N-representability conditions along a potential curve: starting from three C–H σ bonds of the molecule C₂H₆O₂ (SMILES CCOO)

We compare three geometries.
A. The molecule C₂H₆O₂ (SMILES CCOO, with its heavy atoms numbered from the left). Bond lengths in Å: C1–H6 1.09; C2–H8, C2–H9 1.10.
B. The molecule C₂H₆O₂, with its C2–H8 and C2–H9 bonds stretched from 1.10 to 1.30 Å. Bond lengths in Å: C1–H6 1.09.
C. The molecule C₂H₆O₂, with its C2–H8 and C2–H9 bonds stretched from 1.10 to 1.55 Å. Bond lengths in Å: C1–H6 1.09.

We keep 6 electrons in 6 localized RHF/6-31G orbitals, and freeze the other 28. Filled in the mean field: 1 = σ(C1–H6), 2 = σ(C2–H9), 3 = σ(C2–H8). Empty: 4 = σ*(C2–H9), 5 = σ*(C2–H8), 6 = σ*(C1–H6).

H = Σ h_pq E_pq + ½ Σ (pq|rs)(E_pq E_rs − δ_qr E_ps), where E_pq = a_p†a_q + b_p†b_q, and a and b annihilate up and down electrons. Our bounds are for this finite model, defined by these rounded integrals, with h_pq = h_qp, (pq|rs) = (qp|rs) = (rs|pq) and all others zero. Repulsion integrals under 15 were replaced by their mean field. All energies are in millihartree. H leaves out the nuclear repulsion and the frozen electrons' energy, which change with the geometry, so only the gaps can be compared between geometries. Each integral is given at A/B/C.
h11 = −2260/−2240/−2217, h22 = −2660/−2423/−2188, h33 = −2614/−2378/−2144, h44 = −1777/−1787/−1759, h55 = −1748/−1757/−1731, h66 = −1386/−1363/−1337, h12 = −22/−20/−16, h13 = 36/39/41, h15 = 8/8/7, h16 = −112/−105/−96, h23 = −149/−134/−122, h24 = −227/−227/−239, h25 = −58/−60/−45, h34 = −58/−60/−45, h35 = −246/−245/−256, h36 = 6/12/19, h45 = −18/−29/−8, h46 = −41/−37/−35, h56 = 28/34/42
(11|11) = 681/681/680, (11|22) = 241/235/227, (11|33) = 218/212/205, (11|44) = 237/233/228, (11|55) = 223/218/215, (11|66) = 632/632/631, (22|22) = 693/625/559, (22|33) = 411/372/333, (22|44) = 636/590/540, (22|55) = 416/379/344, (22|66) = 237/231/223, (33|33) = 693/625/559, (33|44) = 416/379/344, (33|55) = 636/590/540, (33|66) = 223/216/208, (44|44) = 632/600/560, (44|55) = 421/390/360, (44|66) = 235/230/225, (55|55) = 632/600/560, (55|66) = 225/220/216, (66|66) = 635/635/634
(16|16) = 158/158/157, (23|23) = 18/17/16, (24|24) = 159/162/162, (25|25) = 21/19/18, (34|34) = 21/19/18, (35|35) = 159/162/162, (45|45) = 21/20/20
(11|15) = 24/27/33, (11|24) = 24/27/31, (11|35) = 33/36/39, (11|36) = −16/−18/−21, (11|45) = 0/0/−15, (22|16) = 23/20/18, (22|23) = 20/20/21, (22|34) = 29/30/32, (22|35) = 98/94/89, (33|15) = −16/−18/−20, (33|16) = 34/32/30, (33|23) = 20/20/21, (33|24) = 98/94/89, (33|25) = 29/30/32, (33|36) = 26/24/22, (44|16) = 24/22/21, (44|23) = 0/0/16, (44|34) = 21/23/26, (44|35) = 103/102/101, (55|15) = −16/−18/−21, (55|16) = 32/31/30, (55|23) = 0/0/16, (55|24) = 103/102/101, (55|25) = 21/23/26, (55|36) = 23/22/21, (66|15) = 22/25/29, (66|16) = −15/−16/−16, (66|24) = 25/28/31, (66|35) = 32/34/37, (66|36) = −16/−18/−20, (66|45) = 0/0/−15
(23|24) = 0/0/19, (23|25) = 17/15/0, (23|34) = 17/15/0, (23|35) = 0/0/19, (23|45) = 15/0/0, (24|35) = 43/46/47, (25|34) = 15/0/0, (25|45) = 18/16/15, (34|45) = 18/16/15

We want one set of conditions that bounds the energy E of the lowest singlet well at all three geometries. Which are needed where? The variational 2-RDM (two-electron reduced density matrix) lower bound, or bootstrap, is a semidefinite program. Its unknowns are the one- and two-body moments (expectation values), and it minimizes ⟨H⟩ under conditions that the true state meets. The moments that it finds, the minimizer, need not be those of any state. They can be taken real, and averaged over spin rotations. We start with the sum rules ⟨N⟩ = 6, ⟨E_pq N⟩ = 6⟨E_pq⟩ and ⟨S²⟩ = 0, and with ⟨O†O⟩ ≥ 0 for every O that removes two electrons (the P condition), adds two (Q) or moves one (G). At each step we try further conditions, going on to larger ones, up to a limit, if none gains much. We shortlist them by their results, and from that list keep the cheapest that lowers the largest gap at least nine tenths as much as the best.

For orbital 1, say, α1 = a1†a1, β1 = b1†b1, α1′ = 1 − α1, n1 = E11, m1 = 2 − n1, S1 is its spin, and s1 and d1 project on single and double occupation. Numbers are computed in floating point unless they are called proved. Proved bounds are rounded outwards. Unproved energies and gains can be off by 1 in their last digit, as we round them so that they add up. Working uses the printed numbers, an expectation value given without working uses the unrounded moments, and a 0 may be a small number rounded.

The upper bounds come from trial states. Their main configurations are given as the number of electrons in each orbital, with their weights rounded down.
At A, the lowest singlet eigenvector is at −9604.009, with 222000 97.3%, 202200 0.83%, 220020 0.83%, 022002 0.82%, 211110 0.13%.
At B, the lowest singlet eigenvector is at −8968.391, with 222000 95.8%, 202200 1.4%, 220020 1.4%, 022002 0.81%, 211110 0.18%, 200220 0.02%.
At C, the lowest singlet eigenvector is at −8346.855, with 222000 93.2%, 202200 2.7%, 220020 2.7%, 022002 0.77%, 211110 0.24%, 200220 0.09%.

Step 1. P, Q and G leave gaps of 1.249, 0.999 and 1.661.

We look at A. We show a few of the moments, rounded, in units of 10⁻⁴. We mostly pick ones that differ a lot from the trial state's, or that a test below depends on.
moment | meaning | trial state | minimizer
d5 | σ*(C2–H8) doubly occupied | 86 | 93
m1m3 | holes in σ(C1–H6) times holes in σ(C2–H8) | 3 | 260
m1n5 | holes in σ(C1–H6) times electrons in σ*(C2–H8) | 3 | 261
n5n6 | electrons in σ*(C2–H8) times electrons in σ*(C1–H6) | 3 | 259
S2·S5 | spin correlation of σ(C2–H9) and σ*(C2–H8) | 3 | 4
E42² | a pair from σ(C2–H9) to σ*(C2–H9) | −1834 | −1898
E53² | a pair from σ(C2–H8) to σ*(C2–H8) | −1831 | −1895
Against the trial state, the minimizer changes the terms of H that move no electrons by +1.26. Among the others, it saves most on moving a pair from σ(C2–H9) to σ*(C2–H9) (−1.02), then a pair from σ(C2–H8) to σ*(C2–H8) (−1.01).
With K = n4 + n5 + n6 electrons excited, ⟨K(K − 1)⟩/⟨K⟩ would be 1 for double excitations alone. It is 1.04 in the trial state and 2.08 in the minimizer, whose excitations come in larger bunches.

To find the numbered tests, we scan thousands of simple inequalities at the minimizer, and pick a few that it breaks, favouring short ones with a large estimated gain.

(1) The spin of σ(C2–H9) can couple to σ*(C2–H8) only while that holds one electron, and S2·S5 is −¾ in a singlet and ¼ in a triplet. So S2·S5 ≤ ¼ s5.
⟨¼ s5 − S2·S5⟩ = ¼(7) − 4 = −2.25, which is impossible. The trial state gives 0.2.

We look at B.
moment | meaning | trial state | minimizer
m1m3 | holes in σ(C1–H6) times holes in σ(C2–H8) | 6 | 264
m1n5 | holes in σ(C1–H6) times electrons in σ*(C2–H8) | 6 | 265
m2n4 | holes in σ(C2–H9) times electrons in σ*(C2–H9) | 639 | 663
E32² | a pair from σ(C2–H9) to σ(C2–H8) | 45 | 129
E43² | a pair from σ(C2–H8) to σ*(C2–H9) | −183 | −519
Against the trial state, the minimizer changes the terms of H that move no electrons by +1.34. Among the others, it saves most on moving a pair from σ(C2–H8) to σ*(C2–H9) (−0.64), then a pair from σ(C2–H9) to σ*(C2–H8) (−0.63), then two electrons from σ(C2–H9) and σ(C2–H8) to σ*(C2–H9) and σ*(C2–H8) (−0.62).
⟨K(K − 1)⟩/⟨K⟩ is 1.86, against 1.05 in the trial state.

Erdahl's T1 condition is ⟨O†O + OO†⟩ ≥ 0 for any sum O of products of three annihilators. The three-body terms cancel.
(2) This tests the amplitude for moving a pair from σ(C2–H9) to σ(C2–H8) with the T1 operators u = a2b2a4 and v = a3b3a4, writing (u,v) for ⟨u†v + vu†⟩.
(u,u) = ⟨α2β2α4 + α2′β2′α4′⟩ = ⟨α4 + α2′β2′ − α2′α4 − β2′α4⟩ = 172 + 162 − 169 − 162 = 3
(v,v) = ⟨α3β3α4 + α3′β3′α4′⟩ = ⟨α4 + α3′β3′ − α3′α4 − β3′α4⟩ = 172 + 162 − 25 − 21 = 288
(u,v) = ⟨a3†b3†b2a2⟩ = 64
For O = 6u − v, (O,O) = 36(3) + 288 − 12(64) = −372, which is impossible. The trial state gives 101. Mixing in 372/473 ≈ 79% of the trial state would repair it, so alone it can close at most that much of the gap.

We look at C.
moment | meaning | trial state | minimizer
m2n6 | holes in σ(C2–H9) times electrons in σ*(C1–H6) | 11 | 51
m3n6 | holes in σ(C2–H8) times electrons in σ*(C1–H6) | 11 | 256
n5n6 | electrons in σ*(C2–H8) times electrons in σ*(C1–H6) | 11 | 252
E54² | a pair from σ*(C2–H9) to σ*(C2–H8) | 67 | 229
E52E43 | electrons from σ(C2–H9) to σ*(C2–H8) and from σ(C2–H8) to σ*(C2–H9) | 552 | 758
Against the trial state, the minimizer changes the terms of H that move no electrons by +2.40. Among the others, it saves most on moving two electrons from σ(C2–H9) and σ(C2–H8) to σ*(C2–H9) and σ*(C2–H8) (−1.65), then a pair from σ(C2–H9) to σ*(C2–H8) (−0.89), then a pair from σ(C2–H8) to σ*(C2–H9) (−0.88).
⟨K(K − 1)⟩/⟨K⟩ is 1.61, against 1.09 in the trial state.

(3) X = α1′ + β2′ − β6 takes integer values, so X(X − 1) ≥ 0.
⟨½X(X − 1)⟩ = ⟨β6 + α1′β2′ − α1′β6 − β2′β6⟩ = 85 + 8 − 84 − 13 = −4, which is impossible. The trial state gives 0.4.

(4) This tests the amplitude for moving a pair from σ*(C2–H9) to σ*(C2–H8) with the T1 operators u = a2a4b4 and v = a2a5b5.
(u,u) = ⟨α2α4β4 + α2′α4′β4′⟩ = ⟨α2′ − α2′α4 − α2′β4 + α4β4⟩ = 313 − 310 − 299 + 300 = 4
(v,v) = ⟨α2α5β5 + α2′α5′β5′⟩ = ⟨α2′ − α2′α5 − α2′β5 + α5β5⟩ = 313 − 44 − 42 + 301 = 528
(u,v) = ⟨a5†b5†b4a4⟩ = 114
For O = 7u − v, (O,O) = 49(4) + 528 − 14(114) = −872, which is impossible. The trial state gives 314.

T2 is like T1, but for products of a creator followed by two annihilators. T2′ extends T2 by letting each of its two squares add its own single annihilators, on any of the same orbitals, to O. Braces limit O to some orbitals. Three sets in braces give the orbitals for each of O's three factors. We can ask that a few orbitals have a positive reduced density matrix, with only the electron numbers and spins that the other orbitals can complete. Its higher moments are new unknowns, shared with any other condition on those orbitals.
A condition's cost is its number of Lagrange multipliers: one for an equation or inequality, and r(r + 1)/2 for each spin block with r rows, which makes 2034 for P, Q and G. Its gain is the rise in the bound when we add it and solve again.
To search for good orbitals for a type of condition, we estimate the gains of many choices at one geometry, solve with up to three of the most promising, and list the best at that geometry. Other candidates may just take the orbitals of a numbered test. In all we solve with 24 conditions, and list 13.
condition | cost | gain at A | gain at B | gain at C | largest gap
(1) alone | 1 | 0.013 | 0.000 | 0.000 | 1.661
(2) alone | 1 | 0.053 | 0.228 | 0.235 | 1.426
(3) alone | 1 | 0.000 | 0.001 | 0.006 | 1.655
T1 on {1,2} | 3 | 0.000 | 0.000 | 0.000 | 1.661
T1 on {2}{4,5}{4,5} | 11 | 0.054 | 0.183 | 0.267 | 1.394
density matrix of {2,5} | 15 | 0.013 | 0.000 | 0.000 | 1.661
density matrix of {3,5} | 15 | 0.000 | 0.000 | 0.000 | 1.661
T1 on {3}{4,5}{3,4,5} | 22 | 0.053 | 0.197 | 0.273 | 1.388
T1 on {5}{2,4}{3,5} | 24 | 0.436 | 0.190 | 0.305 | 1.356
T1 on {2,3,4} | 37 | 0.154 | 0.361 | 0.418 | 1.243
T1 on {2,4,5} | 37 | 0.123 | 0.265 | 0.388 | 1.273
T2 on {1,3} | 39 | 0.000 | 0.000 | 0.000 | 1.661
T2′ on {3,5} | 81 | 0.000 | 0.000 | 0.000 | 1.661
We keep T1 on {2,3,4}, and the gaps become 1.095, 0.638 and 1.243.

Step 2. The largest gap is at C. The unit is now 10⁻⁵.
moment | meaning | trial state | minimizer
m1n6 | holes in σ(C1–H6) times electrons in σ*(C1–H6) | 3318 | 3382
m3n6 | holes in σ(C2–H8) times electrons in σ*(C1–H6) | 112 | 2802
n5n6 | electrons in σ*(C2–H8) times electrons in σ*(C1–H6) | 107 | 2695
E31E12 | electrons from σ(C1–H6) to σ(C2–H8) and from σ(C2–H9) to σ(C1–H6) | 5 | −448
E52E43 | electrons from σ(C2–H9) to σ*(C2–H8) and from σ(C2–H8) to σ*(C2–H9) | 5523 | 7167
⟨K(K − 1)⟩/⟨K⟩ is 1.56, against 1.09 in the trial state.

(5) This tests the amplitude for moving an electron from σ(C2–H9) to σ(C2–H8) with the T1 operators u = a1b2a6, v = a1a3b6 and w = b1a3a6.
(u,u) = ⟨α1β2α6 + α1′β2′α6′⟩ = ⟨α6 + α1′β2′ − α1′α6 − β2′α6⟩ = 854 + 111 − 845 − 155 = −35, which is already impossible
(v,v) = ⟨α1α3β6 + α1′α3′β6′⟩ = ⟨β6 + α1′α3′ − α1′β6 − α3′β6⟩ = 854 + 650 − 846 − 696 = −38, which is already impossible
(w,w) = ⟨β1α3α6 + β1′α3′α6′⟩ = ⟨α6 + β1′α3′ − β1′α6 − α3′α6⟩ = 854 + 652 − 846 − 705 = −45, which is already impossible
(u,v) = ⟨−a3†b6†b2a6⟩ = 23
(u,w) = ⟨−a3†b1†b2a1⟩ = 76
(v,w) = ⟨−a1†b6†b1a6⟩ = 0
For O = u − v − w, (O,O) = −35 + (−38) + (−45) − 2(23) − 2(76) + 2(0) = −316, which is impossible. The trial state gives 9.3.

(6) X = α1′ + α3′ − α6 takes integer values, so X(X − 1) ≥ 0.
⟨½X(X − 1)⟩ = ⟨α6 + α1′α3′ − α1′α6 − α3′α6⟩ = 854 + 650 − 845 − 705 = −46, which is impossible. The trial state gives 1.8.

We solve with 25 conditions, and list 12.
condition | cost | gain at A | gain at B | gain at C | largest gap
(6) alone | 1 | 0.014 | 0.005 | 0.013 | 1.230
(5) with any coefficients | 6 | 0.019 | 0.033 | 0.073 | 1.170
T1 on {1}{6}{2,3} | 13 | 0.019 | 0.034 | 0.104 | 1.139
T1 on {5}{2,3}{4,5} | 24 | 0.321 | 0.031 | 0.126 | 1.117
T1 on {2,3,5} | 37 | 0.078 | 0.062 | 0.069 | 1.174
T1 on {2,4,5} | 37 | 0.076 | 0.022 | 0.077 | 1.166
T2′ on {2,5} | 81 | 0.057 | 0.000 | 0.000 | 1.243
T2′ on {5,6} | 81 | 0.000 | 0.000 | 0.001 | 1.242
density matrix of {2,3,4} | 105 | 0.410 | 0.148 | 0.217 | 1.026
density matrix of {1,3,6} | 105 | 0.130 | 0.107 | 0.157 | 1.086
T1 on {2,3,4,5} | 220 | 0.841 | 0.312 | 0.758 | 0.485
T2 on {2,3,4,5,6}†{4}{2,3} | 265 | 0.391 | 0.091 | 0.247 | 0.996
We keep T1 on {2,3,4,5}, and the gaps become 0.254, 0.326 and 0.485.

Step 3. The largest gap is at C. The unit is now 10⁻⁴.
moment | meaning | trial state | minimizer
m1m3 | holes in σ(C1–H6) times holes in σ(C2–H8) | 11 | 269
m3n6 | holes in σ(C2–H8) times electrons in σ*(C1–H6) | 11 | 270
E53² | a pair from σ(C2–H8) to σ*(C2–H8) | −3319 | −3326
E61² | a pair from σ(C1–H6) to σ*(C1–H6) | −1812 | −1829
E42E53 | electrons from σ(C2–H9) to σ*(C2–H9) and from σ(C2–H8) to σ*(C2–H8) | −984 | −1051
⟨K(K − 1)⟩/⟨K⟩ is 1.44, against 1.09 in the trial state.

(7) This tests the amplitude for moving a pair from σ(C2–H8) to σ*(C2–H8) with the T1 operators u = a3b3a6 and v = a5b5a6.
(u,u) = ⟨α3β3α6 + α3′β3′α6′⟩ = ⟨α6 + α3′β3′ − α3′α6 − β3′α6⟩ = 85 + 289 − 68 − 67 = 239
(v,v) = ⟨α5β5α6 + α5′β5′α6′⟩ = ⟨1 − α5 − β5 − α6 + α5β5 + α5α6 + β5α6⟩ = 10000 − 306 − 306 − 85 + 291 + 64 + 64 = 9722
(u,v) = ⟨a5†b5†b3a3⟩ = −1663
For O = 6u + v, (O,O) = 36(239) + 9722 + 12(−1663) = −1630, which is impossible. The trial state gives 2819.

Doublet or quartet limits O to that spin.
We solve with 28 conditions, and list 10. From a long list like this one we also drop some at random, but never the best of all at that geometry.
condition | cost | gain at A | gain at B | gain at C | largest gap
T1 on {6}{3,5}{3,5} | 11 | 0.006 | 0.014 | 0.020 | 0.465
T2 on {4,6} | 39 | 0.009 | 0.002 | 0.002 | 0.483
density matrix of {3,5,6} | 105 | 0.089 | 0.083 | 0.084 | 0.401
T1 on {1,3}{1,5,6}{3,5,6} | 181 | 0.056 | 0.084 | 0.105 | 0.380
quartet T1 | 210 | 0.059 | 0.068 | 0.076 | 0.409
T1 on {1,3,5,6} | 220 | 0.058 | 0.086 | 0.106 | 0.379
T2 on {1,3,5,6}†{5}{1,3,6} | 378 | 0.020 | 0.070 | 0.079 | 0.406
T1 on {1,3,5}{1,3,5}{3,4,5,6} | 379 | 0.080 | 0.093 | 0.116 | 0.369
T1 on {1,2,3,5,6} | 875 | 0.096 | 0.122 | 0.148 | 0.337
quartet T2 on {1,3,4,5,6}†{1,3,5,6}{2,3,5,6} | 1275 | 0.103 | 0.131 | 0.168 | 0.317
We keep quartet T2 on {1,3,4,5,6}†{1,3,5,6}{2,3,5,6}, and the gaps become 0.151, 0.195 and 0.317.

Step 4. The largest gap is at C.
moment | meaning | trial state | minimizer
m1m3 | holes in σ(C1–H6) times holes in σ(C2–H8) | 11 | 151
m3n6 | holes in σ(C2–H8) times electrons in σ*(C1–H6) | 11 | 153
E53² | a pair from σ(C2–H8) to σ*(C2–H8) | −3319 | −3325
E42E53 | electrons from σ(C2–H9) to σ*(C2–H9) and from σ(C2–H8) to σ*(C2–H8) | −984 | −1048
E52E64 | electrons from σ(C2–H9) to σ*(C2–H8) and from σ*(C2–H9) to σ*(C1–H6) | 0 | 26
⟨K(K − 1)⟩/⟨K⟩ is 1.31, against 1.09 in the trial state.

(8) This tests the amplitude for moving two electrons from σ(C2–H8) and σ*(C2–H9) to σ(C2–H9) and σ*(C2–H8) with the T1 operators u = a2a3b4, v = a3a5b6 and w = a2b2a5.
(u,u) = ⟨α2α3β4 + α2′α3′β4′⟩ = ⟨β4 + α2′α3′ − α2′β4 − α3′β4⟩ = 304 + 12 − 288 − 13 = 15
(v,v) = ⟨α3α5β6 + α3′α5′β6′⟩ = ⟨α3′ − α3′α5 − α3′β6 + α5β6⟩ = 305 − 301 − 38 + 37 = 3
(w,w) = ⟨α2β2α5 + α2′β2′α5′⟩ = ⟨α5 + α2′β2′ − α2′α5 − β2′α5⟩ = 305 + 288 − 15 − 13 = 565
(u,v) = ⟨−a5†b6†b4a2⟩ = −9
(u,w) = ⟨−a5†b2†b4a3⟩ = −91
(v,w) = ⟨−a3†b6†b2a2⟩ = 1
For O = 6u + 6v + w, (O,O) = 36(15) + 36(3) + 565 + 72(−9) + 12(−91) + 12(1) = −515, which is impossible. The trial state gives 126. So alone it can close at most 515/641 ≈ 80% of the gap.

We solve with 20 conditions, and list 12.
condition | cost | gain at A | gain at B | gain at C | largest gap
(8) alone | 1 | 0.000 | 0.000 | 0.002 | 0.315
(8) with any coefficients | 6 | 0.000 | 0.000 | 0.002 | 0.315
quartet T1 | 210 | 0.014 | 0.008 | 0.017 | 0.300
T2 on {1,3,6} | 423 | 0.046 | 0.028 | 0.023 | 0.294
T2 on {1,5,6} | 423 | 0.040 | 0.026 | 0.024 | 0.293
T2′ on {1,3,6} | 606 | 0.047 | 0.029 | 0.029 | 0.288
T1 on {2,3,4,5,6} | 875 | 0.034 | 0.028 | 0.047 | 0.270
T1 on {2,4,6}{2,3,4,5}{1,2,3,4,5} | 1675 | 0.041 | 0.035 | 0.068 | 0.249
density matrices of {1,3,4,6} and {2,3,4,5} | 1720 | 0.107 | 0.123 | 0.193 | 0.124
T2 on {2,3,4,5} | 2380 | 0.031 | 0.037 | 0.061 | 0.256
all of T1 | 2695 | 0.051 | 0.055 | 0.105 | 0.212
quartet T2 | 4095 | 0.048 | 0.052 | 0.098 | 0.219
We keep the density matrices of {1,3,4,6} and {2,3,4,5}, and the gaps become 0.044, 0.072 and 0.124.

The non-parallelity error, the largest gap less the smallest, has gone from 0.662 to 0.080. For comparison, P, Q and G would leave 0.100, 0.141 and 0.213 with all of T1 at a cost of 2695, or 0.001, 0.002 and 0.027 with all of T2′ at a cost of 30201.

For the conditions that we kept, the Lagrange multipliers write H as a constant plus terms with nonnegative expectation values (a sum-of-squares certificate, too long to print). Rounding them and the trial states, checking in exact arithmetic and rounding the result outwards proves −9604.054 ≤ E(A) ≤ −9604.008, −8968.464 ≤ E(B) ≤ −8968.391 and −8346.980 ≤ E(C) ≤ −8346.855.
Evaluating the certificate in the trial state shows where the remaining gap at C is, rounded so as to add up: 0.006 in P, 0.008 in Q, 0.040 in G, 0.020 in quartet T2 on {1,3,4,5,6}†{1,3,5,6}{2,3,5,6} and 0.050 in the density matrices of {1,3,4,6} and {2,3,4,5}. The other conditions have under 0.001 each.